Completing the square for a Morse-like well

(a) A particle on the line has H = −d²/dx² + V with V = e^(−4x) − 4e^(−3x) (ħ²/2m = 1). E₀ is its lowest energy. Bound E₀ from below by factorizing H, and from above by a trial state.
(b) As in (a), with V = e^(−4x) − 6e^(−3x).

Bounds are rounded outwards (lower ones down, upper ones up). Gaps, and the percentages by which bounds miss, come from the rounded numbers as printed.

(a) Put y = e^(−x) > 0, so that y′ = −y and V = y⁴ − 4y³.

For real W(x), integrating ‖ψ′ + Wψ‖² by parts gives H = A†A + U, with A = d/dx + W and U = V + W′ − W². As A†A ≥ 0, E₀ ≥ inf U, and a number lies under U if the difference can be written with no negative term.

With W = ay², U = (1 − a²)y⁴ − 4y³ − 2ay², and inf U is largest near a = −0.111. For W = −y²/5,
  W′ = 2y²/5 and W² = y⁴/25
  U = 24y⁴/25 − 4y³ + 2y²/5
  U + 107/4 = 24y⁴/25 − 4y³ + 2y²/5 + 107/4 = (24/25)(y² − 25y/12 − 35/12)² + (11/6)(y − 35/11)² + 1/44 ≥ 0
so E₀ ≥ −107/4 = −26.75.

With W = by² + a, U = (1 − b²)y⁴ − 4y³ − (2ab + 2b)y² − a², and inf U is largest near a = 4.20 and b = −0.577. For W = 21/5 − 3y²/5,
  W′ = 6y²/5 and W² = 9y⁴/25 − 126y²/25 + 441/25
  U = 16y⁴/25 − 4y³ + 156y²/25 − 441/25
  U + 18 = 16y⁴/25 − 4y³ + 156y²/25 + 9/25 = (16/25)(y² − 25y/8 − 1/16)² + (7/100)(y − 25/14)² + 47/350 ≥ 0
so E₀ ≥ −18.

Upper bound. The mean energy of any trial state is at least E₀. Take ψ = φ = y^(21/2) e^(−4y), so that ψ′/φ = 4y − 21/2. Averaging over the normalized φ², ⟨yⁿ⁺¹⟩/⟨yⁿ⟩ = (n + 21)/8, so ⟨y⟩ = 21/8, ⟨y²⟩ = 231/32, ⟨y³⟩ = 5313/256 and ⟨y⁴⟩ = 15939/256. Then
  kinetic = ⟨16y² − 84y + 441/4⟩ = 231/2 − 441/2 + 441/4 = 21/4
  potential = ⟨y⁴ − 4y³⟩ = 15939/256 − 5313/64 = −5313/256
and E₀ ≤ 21/4 − 5313/256 = −3969/256 < −15.50.

A more flexible state does better. Take ψ = (1 − 3y/16)φ with φ = y⁹ e^(−3y), so that ψ′/φ = −9y²/16 + 39y/8 − 9. Averaging over the normalized φ², ⟨yⁿ⁺¹⟩/⟨yⁿ⟩ = (n + 18)/6, so ⟨y⟩ = 3, ⟨y²⟩ = 19/2, ⟨y³⟩ = 95/3, ⟨y⁴⟩ = 665/6, ⟨y⁵⟩ = 7315/18 and ⟨y⁶⟩ = 168245/108. Then
  norm = ⟨9y²/256 − 3y/8 + 1⟩ = 171/512 − 9/8 + 1 = 107/512
  kinetic = ⟨81y⁴/256 − 351y³/64 + 2169y²/64 − 351y/4 + 81⟩ = 17955/512 − 11115/64 + 41211/128 − 1053/4 + 81 = 567/512
  potential = ⟨9y⁶/256 − 33y⁵/64 + 5y⁴/2 − 4y³⟩ = 168245/3072 − 80465/384 + 3325/12 − 380/3 = −4465/1024
and E₀ ≤ (567/512 − 4465/1024)/(107/512) = −3331/214 < −15.56.

So −18.00 ≤ E₀ ≤ −15.56, a gap of 22% of the zero-point energy (11.3). Numerically (uncertified) E₀ ≈ −15.718. On the same scale the lower bounds −26.75 and −18.00 miss it by 98% and 20%, and the upper bounds −15.50 and −15.56 by 1.9% and 1.4%. In the numerical state, and for the last W, ⟨A†A⟩ makes up 4% of E₀ + 18 and ⟨U + 18⟩ the other 96%.

(b) Put y = e^(−x) > 0, so that y′ = −y and V = y⁴ − 6y³.

With W = ay², U = (1 − a²)y⁴ − 6y³ − 2ay², and inf U is largest near a = −0.0494. For W = −y²/10,
  W′ = y²/5 and W² = y⁴/100
  U = 99y⁴/100 − 6y³ + y²/5
  U + 821/6 = 99y⁴/100 − 6y³ + y²/5 + 821/6 = (99/100)(y² − 100y/33 − 20/3)² + (237/55)(y − 1100/237)² + 1/158 ≥ 0
so E₀ ≥ −821/6 > −136.84.

With W = by² + a, U = (1 − b²)y⁴ − 6y³ − (2ab + 2b)y² − a², and inf U is largest near a = 10.7 and b = −0.577. For W = 127/12 − 7y²/12,
  W′ = 7y²/6 and W² = 49y⁴/144 − 889y²/72 + 16129/144
  U = 95y⁴/144 − 6y³ + 973y²/72 − 16129/144
  U + 689/6 = 95y⁴/144 − 6y³ + 973y²/72 + 407/144 = (y − 23/5)²(95y²/144 + 5y/72 + 35/912) + (529/3420)(y − 83/23)² ≥ 0
so E₀ ≥ −689/6 > −114.84.

Upper bound. Take ψ = φ = y^(51/2) e^(−6y), so that ψ′/φ = 6y − 51/2. Averaging over the normalized φ², ⟨yⁿ⁺¹⟩/⟨yⁿ⟩ = (n + 51)/12, so ⟨y⟩ = 17/4, ⟨y²⟩ = 221/12, ⟨y³⟩ = 11713/144 and ⟨y⁴⟩ = 11713/32. Then
  kinetic = ⟨36y² − 306y + 2601/4⟩ = 663 − 2601/2 + 2601/4 = 51/4
  potential = ⟨y⁴ − 6y³⟩ = 11713/32 − 11713/24 = −11713/96
and E₀ ≤ 51/4 − 11713/96 = −10489/96 < −109.26.

So −114.84 ≤ E₀ ≤ −109.26, a gap of 21% of the zero-point energy (27.2). Numerically (uncertified) E₀ ≈ −109.487. On the same scale the lower bounds −136.84 and −114.84 miss it by 101% and 20%, and the upper by 0.83%. In the numerical state, and for the last W, ⟨A†A⟩ makes up 7% of E₀ + 689/6 and ⟨U + 689/6⟩ the other 93%.